Three qubits on a chain with ZZ coupling, and one mode with transverse coupling

With Pauli matrices X, Y, Z and an untruncated oscillator a, in units of a's quantum,
H = 0.5(Z₁ + Z₂) + Z₃ − 0.25(Z₁Z₂ + Z₂Z₃) + a†a + (0.25(X₁ + X₃) − 0.5X₂)(a + a†).
Bound the ground energy E from below, by sums of squares and by constraints on the ground state's moments.

Bounds are rounded outwards (lower ones down, upper ones up). Gaps and percentages come from the printed numbers.

H is real and commutes with Z₁Z₂Z₃(−1)^(a†a). A Ritz state with up to 10 quanta gives E ≤ −2.65728987, which is S ≈ 0.157 below the uncoupled level at −2.500. Dropping the square A†A with A = 0.25(X₁ + X₃) − 0.5X₂ + a leaves −0.375 + 0.5(Z₁ + Z₂) + Z₃ + 0.25(X₁X₂ − Z₁Z₂ + X₂X₃ − Z₂Z₃) − 0.125X₁X₃, so E ≥ −2.9261, a gap of 1.7 S.

Any other squares A†A may be dropped too, if what remains acts on the qubits alone. Letting A combine a, a† and qubit operators of the same symmetry gives −2.6612, closing 99% of that gap. Further terms in A, the best pair first, with the runners-up in brackets:
X₂X₃a and X₂X₃a†: −2.6572970, 99.997% closed (in their place, the pair with X₁X₂a would reach about −2.6574114 and that with Z₂a −2.6576633).

Pruned and rounded, such a certificate is H = R + Σ Qᵢⱼvᵢ†vⱼ, with Q positive semidefinite and given by its lower triangle:
v = (X₁, iY₁, X₂, iY₂, X₃, iY₃, a, a†),
Q = [0.088; −0.079, 0.086; −0.171, 0.161, 0.365; 0.14, −0.153, −0.308, 0.292; 0.081, −0.079, −0.191, 0.166, 0.118; −0.075, 0.083, 0.183, −0.173, −0.114, 0.119; 0.184, −0.085, −0.348, 0.163, 0.164, −0.097, 0.897; 0.066, −0.085, −0.152, 0.163, 0.086, −0.097, 0, 0.103].
Expanding reproduces H's terms with oscillators, here up to adjoints:
X₁a: 0.184 + 0.066 = 0.25
X₂a: −0.348 − 0.152 = −0.5
X₃a: 0.164 + 0.086 = 0.25
a†a: 0.897 + 0.103 = 1
iY₁a: 0.085 − 0.085 = 0
iY₂a: −0.163 + 0.163 = 0
iY₃a: 0.097 − 0.097 = 0
What remains is R = −1.171 + 0.342Z₁ − 0.116Z₂ + 0.772Z₃ + 0.342X₁X₂ + 0.306Y₁Y₂ − 0.25(Z₁Z₂ + Z₂Z₃) − 0.162X₁X₃ − 0.166Y₁Y₃ + 0.382X₂X₃ + 0.346Y₂Y₃, whose lowest eigenvalue gives E ≥ −2.675. This short version closes 93% of the first gap.

Allowing every A that is linear in the oscillator is the same as minimizing ⟨H⟩ over moments of degree 2 with all ⟨A†A⟩ ≥ 0, and gives −2.65728988. An eigenstate also has ⟨[H, O]⟩ = 0.
A ground state has ⟨O†[H, O]⟩ ≥ 0 as well, since O cannot lower its energy. One case limits the fourth moment:
O = a²: ⟨0.5(X₁a†²a + X₃a†²a) − X₂a†²a + 2a†²a²⟩ ≤ 0.

With O running over the products whose commutator fits the degree, and ⟨Oᵢ†[H, Oⱼ]⟩ a positive matrix, these constraints leave the bound at −2.65728988, a gap of 6.4e-8 S, both at degree 2 (103 moments, 0.2 s) and at degree 4 (251 moments, 2 s). The solver's residuals are bounded with the ground state's ‖aᵏψ‖ ≤ 1, which follows from taking those powers for O. Maximizing ⟨H⟩ under all the constraints gives E ≤ −2.6572897 with no trial state.

With ⟨H⟩ held below the Ritz bound, the squares and commutators of degree 4, with the limits on fourth moments, enclose these moments of the equal mixture of ground states:
moment | optimum with squares of degree 2 (uncertified) | proved
⟨Z₁⟩ | −0.956 | [−0.9562, −0.9561]
⟨Z₂⟩ | −0.913 | [−0.9133, −0.9132]
⟨Z₃⟩ | −0.979 | [−0.9789, −0.9788]
⟨Z₁Z₂⟩ | 0.886 | [0.8855, 0.8856]
⟨Z₂Z₃⟩ | 0.899 | [0.8992, 0.8993]
⟨X₁a⟩ | −0.180 | [−0.1800, −0.1799]
⟨X₂a⟩ | 0.247 | [0.2469, 0.2471]
⟨X₃a⟩ | −0.128 | [−0.1276, −0.1275]
⟨a²⟩ | 0.200 | [0.2003, 0.2004]